Density-matrix conditions for biphenylene in the extended Hubbard model

The molecule is C₁₂H₈, with the SMILES C1=CC=C2C(=C1)C1=CC=CC=C21. Its 12 carbons, numbered in that order, have one π orbital each, and the 14 bonds are 1–2–3–4–5–6, 7–8–9–10–11–12, 1–6, 4–12, 5–7 and 7–12. The Hamiltonian is H = −t Σ hᵢⱼ + U Σ nᵢ↑nᵢ↓ + V Σ (nᵢ − 1)(nⱼ − 1), where hᵢⱼ = Σσ (c†ᵢσ cⱼσ + h.c.) hops along a bond. Here t = 1, U = 3 and V = 0.5 on the bonds, so energies are in units of t.

We bound E₀, the lowest energy of this finite lattice model with 12 π electrons and any spin, by minimizing ⟨H⟩ under conditions that every two-electron density matrix obeys. The dual solutions are verified in interval arithmetic.

Bounds are rounded outwards (lower ones down, upper ones up). Gaps, gains and their percentages come from the printed numbers.

The Hückel levels are ±2.532, ±1.802, ±1.347, ±1.247, ±0.879 and ±0.445, so 12 free electrons close a shell below a gap of 0.890. The best determinant found, which breaks spin symmetry with |n↑ − n↓| up to 0.46, gives E₀ ≤ −8.974 and a Lanczos vector of spin 0 over 853,776 determinants gives E₀ ≤ −10.122, a correlation energy of 1.148.

Averaged over spin rotations and the four permutations of the atoms that preserve H, the one- and two-electron density matrices have 1428 distinct entries, which fix ⟨H⟩ and are tied by ⟨Σnᵢ⟩ = 12 and ⟨c†c(Σnᵢ − 12)⟩ = 0. Condition D asks for ⟨A†A⟩ ≥ 0 for every combination A of products cc, which gives blocks of 78 singlet and 66 triplet pairs. Alone, it lets all 66 electron pairs take the ground state of two electrons with the one-body terms divided by 11, after the products of charges are expanded. That energy is at least −0.6059 for a singlet and −0.5961 for a triplet, so E₀ ≥ 7 + 66×(−0.6059) = −32.9894. This puts 9.29 electrons in one orbital.

Q does the same for c†c†, and G for c†c less a constant, with 144 charge and 144 spin operators. T1 and T2 ask for ⟨A†A + AA†⟩ ≥ 0 with A made of ccc or of c†cc, in which three-electron terms cancel. Here their terms lie on at most two atoms or on one of the 20 connected triples. Symmetry splits the blocks further.

conditions | largest block | seconds | E₀ ≥ | gap/correlation energy
DQ | 24 | 4.0 | −12.382 | 197%
DG | 36 | 16 | −10.526 | 35%
DQG | 36 | 18 | −10.450 | 29%
DQG + T1 | 43 | 20 | −10.379 | 22%
DQG + T2 terms within a bond | 36 | 17 | −10.450 | 29%
DQG + T2 terms on any two atoms | 102 | 24 | −10.371 | 22%
DQG + T1 + T2 | 132 | 38 | −10.283 | 14%

The optima found violate the missing conditions by these lowest eigenvalues, for A with a unit vector of coefficients over distinct products of spin orbitals.

optimum | Q (singlet, triplet) | G (charge, spin) | T1 (spin ½, 3/2) | T2 (spin ½, 3/2)
D | −4.2, −4.2 | −16, −46 | −3.4, −2.2 | −17, −16
DQ | imposed | −0.63, −0.42 | −0.18, −0.029 | −0.57, −0.24
DG | −0.058, −0.016 | imposed | −0.023, ≥ 0 | −0.030, −0.015
DQG | imposed | imposed | −0.0090, ≥ 0 | −0.014, −0.015
DQG + T1 | imposed | imposed | imposed | −0.012, −0.014

A most violated T2 operator at the DQG optimum has 0%, 72% and 28% of its weight on one, two and three atoms. Of the 0.167 that T1 and T2 gain together, T1 alone brings 43% and T2 within bonds 0%. Taking one block out of DQG lowers its unrounded bound by 1.244 for G's charge block, 0.344 for G's spin block, 0.056 for D's singlets, 0.056 for Q's singlets, 0.005 for D's triplets and 0.005 for Q's triplets. Some of the uncertified optimal moments compare with the symmetry-averaged trial state's as follows.

moment | DQ | DQG | all five | trial state
⟨n₁↑n₁↓⟩ | 0.110 | 0.146 | 0.153 | 0.159
⟨n₃↑n₃↓⟩ | 0.110 | 0.147 | 0.154 | 0.161
⟨n₄↑n₄↓⟩ | 0.112 | 0.148 | 0.159 | 0.167
⟨h₁₂⟩ | 1.200 | 1.232 | 1.239 | 1.262
⟨h₁₆⟩ | 1.123 | 1.121 | 1.123 | 1.127
⟨h₃₄⟩ | 1.154 | 1.212 | 1.230 | 1.259
⟨h₄₅⟩ | 0.927 | 0.980 | 0.982 | 1.013
⟨h₄,₁₂⟩ | 0.515 | 0.566 | 0.565 | 0.499
⟨S₁·S₂⟩ | −0.434 | −0.307 | −0.296 | −0.293
⟨S₁·S₆⟩ | −0.389 | −0.256 | −0.244 | −0.234
⟨S₃·S₄⟩ | −0.393 | −0.288 | −0.285 | −0.286
⟨S₄·S₅⟩ | −0.265 | −0.194 | −0.191 | −0.193
natural occupation 5 | 1.851 | 1.855 | 1.845 | 1.872
natural occupation 6 | 1.736 | 1.770 | 1.759 | 1.816
natural occupation 7 | 0.264 | 0.230 | 0.242 | 0.184
natural occupation 8 | 0.149 | 0.145 | 0.155 | 0.128

As the electron number N varies, the first three rungs give these lower bounds.

N | best determinant | trial spin | E₀ ≤ | DQ | DG | DQG | last gap/correlation energy
10 | −10.331 | 0 | −11.419 | −13.486 | −11.931 | −11.823 | 37%
11 | −9.766 | 1/2 | −10.911 | −13.233 | −11.490 | −11.387 | 42%
12 | −8.974 | 0 | −10.122 | −12.382 | −10.526 | −10.450 | 29%
13 | −6.766 | 1/2 | −7.911 | −10.233 | −8.679 | −8.387 | 42%
14 | −4.331 | 0 | −5.419 | −7.486 | −6.276 | −5.823 | 37%